A sum of squares for a cluster–Ising model on two fused pentagons

Each site has a spin ½ with Pauli matrices X, Y, Z, and a string is a product of these. Enclose the lowest eigenvalue E₀ of
  (a) H = −2X₁Z₂Z₅Z₈ − 2Z₁X₂Z₃ − Z₂X₃Z₄ − 2Z₃X₄Z₅ − 2Z₁Z₄X₅Z₆ − 2Z₅X₆Z₇ − Z₆X₇Z₈ − 2Z₁Z₇X₈ + Z₁Z₂ + Z₁Z₅ + Z₁Z₈ + Z₂Z₃ + Z₃Z₄ + Z₄Z₅ + Z₅Z₆ + Z₆Z₇ + Z₇Z₈
  (b) H = −X₁Z₂Z₅Z₈ − Z₁X₂Z₃ − Z₂X₃Z₄ − Z₃X₄Z₅ − Z₁Z₄X₅Z₆ − Z₅X₆Z₇ − Z₆X₇Z₈ − Z₁Z₇X₈ + 3Z₁Z₂ + 2Z₁Z₅ + 3Z₁Z₈ + 3Z₂Z₃ + 3Z₃Z₄ + 3Z₄Z₅ + 3Z₅Z₆ + 3Z₆Z₇ + 3Z₇Z₈

Bounds are rounded outwards (lower ones down, upper ones up). Unless stated otherwise, percentages come from the rounded numbers as printed.

(a) Giving each term its own lowest eigenvalue, E₀ ≥ −23. The aim is to write the energy as a constant plus squares A†A, whose means cannot be negative. H is unchanged by the site permutations (1 5)(2 4)(6 8) and (2 8)(3 7)(4 6). Average the ground state over the group that these generate, and write ≃ between operators that then have equal means. Then H ≃ −4X₁Z₂Z₅Z₈ − 8Z₁X₂Z₃ − 2Z₂X₃Z₄ + 4Z₁Z₂ + Z₁Z₅ + 4Z₂Z₃. In A†A, two strings with real coefficients leave a cross term only if they commute, and a relative factor i reverses that. Take
  A₁ = 6 − Z₂X₃Z₄ − 4Z₃X₄Z₅ + 2Z₃Z₄ + 2Z₄Z₅ − iZ₁Y₅Z₆
    A₁†A₁ = 62 − 12Z₂X₃Z₄ − 48Z₃X₄Z₅ + 24Z₃Z₄ + 24Z₄Z₅ + 8Z₂Y₃Y₄Z₅ − 4Z₂X₃Z₅ + 8Z₁Z₃X₄X₅Z₆ + 8Z₃Z₅ − 4Z₁Z₄X₅Z₆ ≃ 62 − 12Z₂X₃Z₄ − 48Z₁X₂Z₃ + 24Z₂Z₃ + 24Z₁Z₂ + 8Z₁Y₂Y₃Z₄ − 4Z₁X₃Z₄ + 8X₁X₂Z₃Z₅Z₈ + 8Z₁Z₃ − 4X₁Z₂Z₅Z₈
  A₂ = 2Z₁X₂Z₃ − 2Z₂X₃Z₄ − Z₁Z₂
    A₂² = 9 − 8Z₁Y₂Y₃Z₄ + 4Z₁X₃Z₄
  A₃ = 10 − 10X₁Z₂Z₅Z₈ + 3Z₁Z₅ + 4iZ₇Y₈ − 3Z₁Z₃
    A₃†A₃ = 234 − 200X₁Z₂Z₅Z₈ + 60Z₁Z₅ − 60Z₁Z₃ − 80X₁Z₂Z₅Z₇X₈ − 18Z₃Z₅ ≃ 234 − 200X₁Z₂Z₅Z₈ + 60Z₁Z₅ − 78Z₁Z₃ − 80X₁X₂Z₃Z₅Z₈
Let W = 10A₁†A₁ + 10A₂² + A₃†A₃, and compare it with the energy term by term:
operator | coefficient in W | in 60H
X₁Z₂Z₅Z₈ | 10·(−4) − 200 = −240 | −240
Z₁X₂Z₃ | 10·(−48) = −480 | −480
Z₂X₃Z₄ | 10·(−12) = −120 | −120
Z₁Z₂ | 10·24 = 240 | 240
Z₁Z₅ | 60 | 60
Z₂Z₃ | 10·24 = 240 | 240
Z₁Y₂Y₃Z₄ | 10·8 + 10·(−8) = 0 | 0
Z₁X₃Z₄ | 10·(−4) + 10·4 = 0 | 0
X₁X₂Z₃Z₅Z₈ | 10·8 − 80 = 0 | 0
Z₁Z₃ | 10·8 − 78 = 2 | 0
1 | 10·62 + 10·9 + 234 = 944 | 0
So 60H ≃ W − 944 − 2Z₁Z₃. As ⟨W⟩ ≥ 0 and no string's mean exceeds 1 in size, E₀ ≥ (−944 − 2)/60 = −473/30 ≥ −15.7667.

For an upper bound, start from the state with Z₁X₂Z₃ = Z₂X₃Z₄ = Z₃X₄Z₅ = Z₁Z₄X₅Z₆ = Z₅X₆Z₇ = Z₁Z₇X₈ = X₁Z₂Z₅Z₈ = Z₆X₇Z₈ = 1. With c = cos θ and s = sin θ, U = exp(iθG/2) has U†PU = cP + i·sPG if P anticommutes with G. Apply U in turn for
  G = Z₁Y₂, c₁ = 24/25, s₁ = −7/25
  G = Y₄Z₅, c₂ = 24/25, s₂ = −7/25
  G = Z₆Y₇, c₃ = 24/25, s₃ = −7/25
  G = Z₅Y₆, c₄ = 24/25, s₄ = −7/25
Only products of the fixed strings have nonzero means in the starting state, so ⟨X₁Z₂Z₅Z₈⟩ = ⟨Z₁Z₄X₅Z₆⟩ = 1, ⟨Z₁X₂Z₃⟩ = c₁ = 24/25, ⟨Z₂X₃Z₄⟩ = c₁c₂ = 576/625, ⟨Z₃X₄Z₅⟩ = c₂ = 24/25, ⟨Z₅X₆Z₇⟩ = c₄ = 24/25, ⟨Z₆X₇Z₈⟩ = c₃c₄ = 576/625, ⟨Z₁Z₇X₈⟩ = c₃ = 24/25, ⟨Z₁Z₂⟩ = ⟨Z₁Z₅⟩ = ⟨Z₁Z₈⟩ = ⟨Z₄Z₅⟩ = ⟨Z₅Z₆⟩ = 0, ⟨Z₂Z₃⟩ = s₁ = −7/25, ⟨Z₃Z₄⟩ = s₂ = −7/25, ⟨Z₆Z₇⟩ = s₄ = −7/25, ⟨Z₇Z₈⟩ = s₃ = −7/25. This gives ⟨H⟩ = −2 − 2·(24/25) − 576/625 − 2·(24/25) − 2 − 2·(24/25) − 576/625 − 2·(24/25) − 7/25 − 7/25 − 7/25 − 7/25 = −14.6432.

Hence −15.7667 ≤ E₀ ≤ −14.6432, a gap of 7.7% of the trial energy's depth below the spectrum's mean (at 0). Numerically (uncertified) E₀ ≈ −15.2831, so the upper bound has 57% of the slack. Of the unrounded lower bound's slack in the ground state, in shares rounded to add up, the squares in turn hold 16%, 28%, 50%, and the leftover terms 6%.

(b) Term by term, E₀ ≥ −34. Average as before. Then H ≃ −2X₁Z₂Z₅Z₈ − 4Z₁X₂Z₃ − 2Z₂X₃Z₄ + 12Z₁Z₂ + 2Z₁Z₅ + 12Z₂Z₃. Take
  A₁ = 8 − 2X₁Z₂Z₅Z₈ + 2Z₁Z₅ − iY₃Z₄ − 8Z₁Z₃
    A₁†A₁ = 137 − 32X₁Z₂Z₅Z₈ + 32Z₁Z₅ − 128Z₁Z₃ − 32Z₃Z₅ + 16Z₁X₃Z₄ ≃ 137 − 32X₁Z₂Z₅Z₈ + 32Z₁Z₅ − 160Z₁Z₃ + 16Z₁X₃Z₄
  A₂ = 9 − 3Z₁X₂Z₃ − Z₂X₃Z₄ + 6Z₁Z₂ + 6Z₂Z₃ + X₂ + 3Z₁Z₃
    A₂² = 173 − 48Z₁X₂Z₃ − 18Z₂X₃Z₄ + 144Z₁Z₂ + 144Z₂Z₃ + 120Z₁Z₃ + 6Z₁Y₂Y₃Z₄ − 12Z₁X₃Z₄
Let W = 3A₁†A₁ + 4A₂²:
operator | in W | in 48H
X₁Z₂Z₅Z₈ | 3·(−32) = −96 | −96
Z₁X₂Z₃ | 4·(−48) = −192 | −192
Z₂X₃Z₄ | 4·(−18) = −72 | −96
Z₁Z₂ | 4·144 = 576 | 576
Z₁Z₅ | 3·32 = 96 | 96
Z₂Z₃ | 4·144 = 576 | 576
Z₁Z₃ | 3·(−160) + 4·120 = 0 | 0
Z₁X₃Z₄ | 3·16 + 4·(−12) = 0 | 0
Z₁Y₂Y₃Z₄ | 4·6 = 24 | 0
1 | 3·137 + 4·173 = 1103 | 0
So 48H ≃ W − 1103 − 24Z₂X₃Z₄ − 24Z₁Y₂Y₃Z₄. Thus E₀ ≥ (−1103 − 24 − 24)/48 = −1151/48 ≥ −23.9792.

For an upper bound, take these blocks side by side (unnormalized, with Z = 1 on ↑):
  |↑↑↑⟩ − 7|↓↑↑⟩ − |↓↑↓⟩ − |↓↓↑⟩ on sites 1, 2 and 8, with ⟨Z₁⟩ = −25/26, ⟨Z₂⟩ = ⟨Z₈⟩ = 25/26, ⟨Z₁X₂⟩ = ⟨Z₁X₈⟩ = ⟨X₁Z₂Z₈⟩ = −7/26, ⟨Z₁Z₂⟩ = ⟨Z₁Z₈⟩ = −12/13
  |↓↑⟩ on sites 3 and 4, with ⟨Z₃⟩ = ⟨Z₃Z₄⟩ = −1, ⟨Z₄⟩ = 1, ⟨X₃Z₄⟩ = ⟨Z₃X₄⟩ = 0
  |↑↑↓⟩ − |↓↑↑⟩ − 7|↓↑↓⟩ − |↓↓↓⟩ on sites 5, 6 and 7, with ⟨Z₅⟩ = ⟨Z₇⟩ = −25/26, ⟨X₅Z₆⟩ = −7/26, ⟨Z₅Z₆⟩ = ⟨Z₆Z₇⟩ = −12/13, ⟨Z₆X₇⟩ = ⟨Z₅X₆Z₇⟩ = 7/26
A term's mean is the product of its parts' means in the blocks. This gives ⟨H⟩ = −(−7/26)·(−25/26) − (−7/26)·(−1) − (−25/26)·(−7/26) − 7/26 − (7/26)·(25/26) − (−7/26)·(−25/26) + 3·(−12/13) + 2·(−25/26)·(−25/26) + 3·(−12/13) + 3·(25/26)·(−1) + 3·(−1) + 3·(−25/26) + 3·(−12/13) + 3·(−12/13) + 3·(−25/26)·(25/26) ≤ −22.3446.

Hence −23.9792 ≤ E₀ ≤ −22.3446, a gap of 7.3% of the trial energy's depth below the spectrum's mean (at 0). Numerically E₀ ≈ −22.7599, so the lower bound has 75% of the slack. The squares hold 20%, 7%, and the leftover terms 73%.